The Neumann gap of an undecomino

· · · A B · · ·
· · C D E F G H
I J K · · · · ·

With ∂ψ/∂n = 0 on the boundary of these 11 unit squares, the continuum −∇² has λ₁ = 0. Bound λ₂. Refine the bounds with high-order elements.

Bounds are rounded outwards (lower ones down, upper ones up). Widths come from the printed bounds.

Let m be the mean of ψ on a square. Over adjacent pairs, Σ(m − m′)² ≤ ∫|∇ψ|², and the variance within the squares is at most ∫|∇ψ|²/π². Adding the variances between and within them gives 1/λ₂ ≤ 1/a + 1/π², where a is the gap of the squares' graph Laplacian.

Dropping BE leaves a tree. Join every pair of squares by its path. By Cauchy–Schwarz, 11/a is at most the largest total length of the paths through one link.

link | smaller side | sizes | each side's summed distances to it | total length
CD | CIJK | 4, 7 | 6, 13 | 4×7 + 7×6 + 4×13 = 122
DE | EFGH | 4, 7 | 6, 13 | 4×7 + 7×6 + 4×13 = 122
CK | IJK | 3, 8 | 3, 20 | 3×8 + 8×3 + 3×20 = 108
EF | FGH | 3, 8 | 3, 20 | 3×8 + 8×3 + 3×20 = 108
FG | GH | 2, 9 | 1, 28 | 2×9 + 9×1 + 2×28 = 83
JK | IJ | 2, 9 | 1, 28 | 2×9 + 9×1 + 2×28 = 83
AD | AB | 2, 9 | 1, 20 | 2×9 + 9×1 + 2×20 = 67
GH | H | 1, 10 | 0, 37 | 10 + 37 = 47
IJ | I | 1, 10 | 0, 37 | 10 + 37 = 47
AB | B | 1, 10 | 0, 29 | 10 + 29 = 39

So a ≥ 11/122 and λ₂ ≥ 0.0893. The full Laplacian has the diagonal (2, 2, 2, 3, 3, 2, 2, 1, 1, 2, 2). With 0.125 taken off it, the pivots are 1.88, 1.34, 1.88, 1.60, 0.906, 0.771, 0.579, −0.853, 0.875, 0.732, 0.0037. Only H's is negative, so a > 0.125 and λ₂ ≥ 0.123. From above, try a bilinear ψ with these corner values:

  ·   ·   ·   0   1   3   ·   ·   ·
  ·   ·  −9  −4   1   7  16  22  24
−21 −19 −13  −8   1   9  16  22  24
−21 −19 −15 −13   ·   ·   ·   ·   ·

Summed from A to K, ∫|∇ψ|² = (94 + 136 + 246 + 334 + 304 + 394 + 216 + 24 + 24 + 160 + 156)/6 = 348, ∫ψ² = (52 + 388 + 2724 + 388 + 880 + 5380 + 13104 + 19056 + 14412 + 9880 + 5478)/36 = 11957/6 and ∫ψ = 5/4. Without its mean, ψ gives λ₂ ≤ 0.175. On triangles of diameter h, Crouzeix–Raviart elements with Liu's correction, and conforming linear ones, give these lower and upper bounds:

h | edges | lower | upper | width/upper | time
1 | 77 | 0.141 | 0.176 | 20% | 8 ms
1/2 | 286 | 0.150 | 0.164 | 8.5% | 20 ms
1/4 | 1100 | 0.1540 | 0.1595 | 3.4% | 30 ms
1/8 | 4312 | 0.1556 | 0.1578 | 1.4% | 0.2 s (also bounding λ₃ to λ₆)

The finest mesh also proves λ₃ ≥ ρ = 0.409. For a normalized trial state u of energy Λ < ρ and a field σ with div σ = −Λu and σ·n = 0 on the walls, let η² = ∫|σ − ∇u|². Lehmann–Goerisch gives 1/λ₂ ≤ 1/Λ + ρη²/(Λ²(ρ − Λ)).

degree | triangles | η² | lower | upper Λ | width/upper | time
2 | 44 | 0.0041 | 0.1531 | 0.1596 | 4.1% | 20 ms
3 | 140, graded | 5.4×10⁻⁵ | 0.156642 | 0.156730 | 0.056% | 30 ms
4 | 236, graded | 1.5×10⁻⁶ | 0.1566888 | 0.1566913 | 0.0016% | 40 ms